Exactly solvable pieces for the mixed-spin (5/2, 3/2) Heisenberg model on a bond-depleted triangular lattice, J = (1, 2/3, 1/2)

Spins 5/2 (A sites) and 3/2 (B sites) sit on an infinite triangular lattice with 4/9 of its bonds removed. Its 2D cell has three sites (A1, A2, B), and A2(1,0) is A2 shifted by (1,0) cells. Each cell's five bonds form three symmetry classes:
class 1, J₁ = 1: A1–A2(1,0), A1–A2(0,1) (making chains)
class 2, J₂ = 2/3: A1–B, A2–B (making three-site paths)
class 3, J₃ = 1/2: A1–A2 (making dimers)
H = Σ J Sᵢ·Sⱼ counts each bond once, with ħ = 1. Bound the ground-state energy per site, e.

Decimal bounds are rounded outwards (lower ones down, upper ones up). Gaps and percentages come from the printed numbers.

Let cₖ be the mean of ⟨S·S⟩ over class k. The classes have 2/3, 2/3 and 1/3 bonds per site, so e = (2/3)c₁ + (4/9)c₂ + (1/6)c₃. An operator inequality on a small piece, averaged over its symmetry copies, constrains c₁, c₂ and c₃ in any state. Minimizing e under such constraints gives a lower bound. A piece's sites are numbered as listed, and a sum of spins shares its letter with its quantum number.

Single bonds allow −35/4 ≤ c₁, c₃ ≤ 25/4 for spins 5/2 and 5/2 and −21/4 ≤ c₂ ≤ 15/4 for spins 3/2 and 5/2, so e ≥ −77/8, with the optimum c = (−35/4, −21/4, −35/4).

Stars.
(a) On the two-arm star {B, A1, A2}, K = S₂+S₃ and T = S₁+K give S₁·K = (1/2)T(T+1) − (1/2)K(K+1) − 15/8, with minimum −9 at (K, T) = (5, 7/2) (next −15/2 at (4, 5/2), then −6 at (3, 3/2)). Its two bonds of class 2 give 2c₂ ≥ −9, which the last optimum's −21/2 violates.
(b) On the three-arm star {A1, B, A2(1,0), A2(0,1)}, K = S₂+S₃+S₄ and T = S₁+K give S₁·K = (1/2)T(T+1) − (1/2)K(K+1) − 35/8, with minimum −75/4 at (K, T) = (13/2, 4) (next −65/4 at (11/2, 3), then −55/4 at (9/2, 2) and (13/2, 5)). Its bonds 1–3, 1–4 (class 1) and 1–2 (class 2) give 2c₁ + c₂ ≥ −75/4, which the last optimum's −91/4 violates.
(c) On the four-arm star {A1, B, A2, A2(1,0), A2(0,1)}, K = S₂+S₃+S₄+S₅ and T = S₁+K give S₁·K = (1/2)T(T+1) − (1/2)K(K+1) − 35/8, with minimum −25 at (K, T) = (9, 13/2) (next −45/2 at (8, 11/2), then −20 at (7, 9/2)). Its bonds 1–4, 1–5 (class 1), 1–2 (class 2) and 1–3 (class 3) give 2c₁ + c₂ + c₃ ≥ −25, which the last optimum's −63/2 violates.
By (a), (b) and (c), e = (1/18)(2c₂) + (1/6)(2c₁ + c₂) + (1/6)(2c₁ + c₂ + c₃) ≥ −1/2 − 25/8 − 25/6 = −187/24, now at c = (−57/8, −9/2, −25/4).

Simplices.
(d) On the triangle {B, A1, A2}, T = S₁+S₂+S₃ gives S₁·S₂ + S₁·S₃ + S₂·S₃ = (1/2)T(T+1) − 85/8, with minimum −41/4 at T = 1/2 (next −35/4 at 3/2, then −25/4 at 5/2). Its bonds 1–2, 1–3 (class 2) and 2–3 (class 3) give 2c₂ + c₃ ≥ −41/4, which the last optimum's −61/4 violates.
The new optimum also rests on a piece of an earlier kind.
(e) On the two-arm star {A1, A2(1,0), A2(0,1)}, K = S₂+S₃ and T = S₁+K give S₁·K = (1/2)T(T+1) − (1/2)K(K+1) − 35/8, with minimum −15 at (K, T) = (5, 5/2) (next −25/2 at (4, 3/2), then −23/2 at (5, 7/2)). Its two bonds of class 1 give 2c₁ ≥ −15, which the last optimum's −57/4 satisfies.
By (e), (b) and (d), e = (2/9)(2c₁) + (1/9)(2c₁ + c₂) + (1/6)(2c₂ + c₃) ≥ −10/3 − 25/12 − 41/24 = −57/8, now at c = (−15/2, −15/4, −11/4).

Pieces with weighted inner bonds.
(f) On the triangle {B, A1, A2}, K = S₂+S₃ and T = S₁+K give 8S₁·K + 3S₂·S₃ = 4T(T+1) − (5/2)K(K+1) − 165/4, with minimum −225/4 at (K, T) = (3, 3/2) and (4, 5/2) (next −213/4 at (2, 1/2) and (5, 7/2), then −173/4 at (1, 1/2)). Its bonds 1–2, 1–3 (class 2) and 2–3 (class 3), counted with their weights, give 16c₂ + 3c₃ ≥ −225/4, which the last optimum's −273/4 violates.
(g) On the 5-site piece {A1, A2(1,0), A2(0,1), B, A2}, K = S₄+S₅, L = S₂+S₃+K and T = S₁+L give 6S₁·L + 5S₄·S₅ = 3T(T+1) − 3L(L+1) + (5/2)K(K+1) − 115/2, with minimum −545/4 at (K, L, T) = (2, 7, 9/2) and (3, 8, 11/2) (next −525/4 at (1, 6, 7/2) and (4, 9, 13/2)). Its bonds 1–2, 1–3 (class 1), 1–4, 4–5 (class 2) and 1–5 (class 3), counted with their weights, give 12c₁ + 11c₂ + 6c₃ ≥ −545/4, which the last optimum's −591/4 violates.
By (e), (f) and (g), e = (13/63)(2c₁) + (5/378)(16c₂ + 3c₃) + (4/189)(12c₁ + 11c₂ + 6c₃) ≥ −65/21 − 125/168 − 545/189 = −10165/1512, now at c = (−15/2, −265/84, −485/252).

Trial states give upper bounds.
Point the spins in a plane, with A1 at 0°, A2 at 130°, B at 245°, and turn them by 50° and 50° per cell along the two axes. Then c₁ = (25/4)cos 180°, c₂ = (15/4)cos 115° and c₃ = (25/4)cos 130°, so e ≤ −5.5406.
Put A2 down and A1 and B up in every cell. Then 2 of 2, 1 of 2 and 1 of 1 bonds are antiparallel, so c = (−25/4, 0, −25/4) and e ≤ −125/24 < −5.2083.
On each antiparallel bond of class 1 or 2, with i up and j down, now apply exp(−2iθ SˣᵢSʸⱼ), and write s = sin θ, u = cos θ. These gates commute, and a partner of spin S shortens a site's mean spin by u^(2S). Summing 2S over a site's partners gives m = 10 (A1), 13 (A2) and 5 (B). With g = uᵐ⁻¹, a gated bond's ⟨S·S⟩ is multiplied by gᵢgⱼ + s(gᵢ + gⱼ), and any other's by u^(2S) for each partner that its ends don't share:
  c₁ = −(25/4)u²¹ − (25/4)su⁹ − (25/4)su¹²
  c₂ = (15/8)u¹⁵ − (15/8)u¹⁶ − (15/8)su⁴ − (15/8)su¹²
  c₃ = −(25/4)u²³
At s = 0.09, c ≈ (−6.8164, −0.3196, −5.6919) and e ≤ −5.6349.

Each row keeps the pieces above it, except in the last column. Gaps run from the exact fractions above to the −5.6349 of the gated state, relative to its magnitude.
pieces added | inequalities kept for these pieces (the strongest for each left side) | e ≥ | gap | e ≥ from these and single bonds
single bonds | 6 | −9.6250 | 71% | −9.6250
stars | 9 | −7.7917 | 38% | −7.7917
simplices | 1 | −7.1250 | 26% | −8.1250
pieces with weighted inner bonds | 26 | −6.7229 | 19% | −7.1974
The last column also rests on:
  20c₂ + 3c₃ ≥ −285/4, from weights 10 (1–2, 1–3) and 3 (2–3) on the triangle {B, A1, A2}
  8c₁ + 9c₂ + 4c₃ ≥ −385/4, from weights 5 (4–5) and 4 (1–2, 1–3, 1–4, 1–5) on the 5-site piece {A1, A2(1,0), A2(0,1), B, A2}
  for simplices, e = (2/3)c₁ + (1/9)c₂ + (1/6)(2c₂ + c₃) ≥ −35/6 − 7/12 − 41/24 = −65/8
  for pieces with weighted inner bonds, e = (58/159)c₁ + (5/954)(20c₂ + 3c₃) + (2/53)(8c₁ + 9c₂ + 4c₃) ≥ −1015/318 − 475/1272 − 385/106 = −9155/1272
Of the inequalities kept in all rows together, 27 aren't printed above, as no bound in the table needs them.

So −6.7229 ≤ e ≤ −5.6349. The gated state leaves slack 1.3672 in (e), 34.0607 in (f) and 16.7862 in (g). Multiplied by 13/63, 5/378 and 4/189, that is 26%, 41% and 33% of the gap of 1.0880. With e ≤ −5.6349, single bonds and the lettered inequalities force −7.500 ≤ c₁ ≤ −5.464; −4.500 ≤ c₂ ≤ 1.853.

Varying J₃ alone also uses:
  2c₁ + c₃ ≥ −85/4, from equal weights on the three-arm star {A1, A2, A2(1,0), A2(0,1)}
  4c₂ + 5c₃ ≥ −175/4, from weights 5 (2–3) and 2 (1–2, 1–3) on the triangle {B, A1, A2}
  20c₂ + 3c₃ ≥ −285/4, as above
The bound is then a broken line:
J₃ | optimal c | e ≥
0 to 1/20 | (−57/8, −9/2, 25/4) | −27/4 + (25/12)J₃
1/20 to 1/4 | (−15/2, −15/4, 5/4) | −20/3 + (5/12)J₃
1/4 to 8/11 | (−15/2, −265/84, −485/252) | −1210/189 − (485/756)J₃
8/11 to 1 | (−15/2, −35/44, −25/4) | −530/99 − (25/12)J₃
1 to 2 | (−289/44, −35/44, −357/44) | −937/198 − (119/44)J₃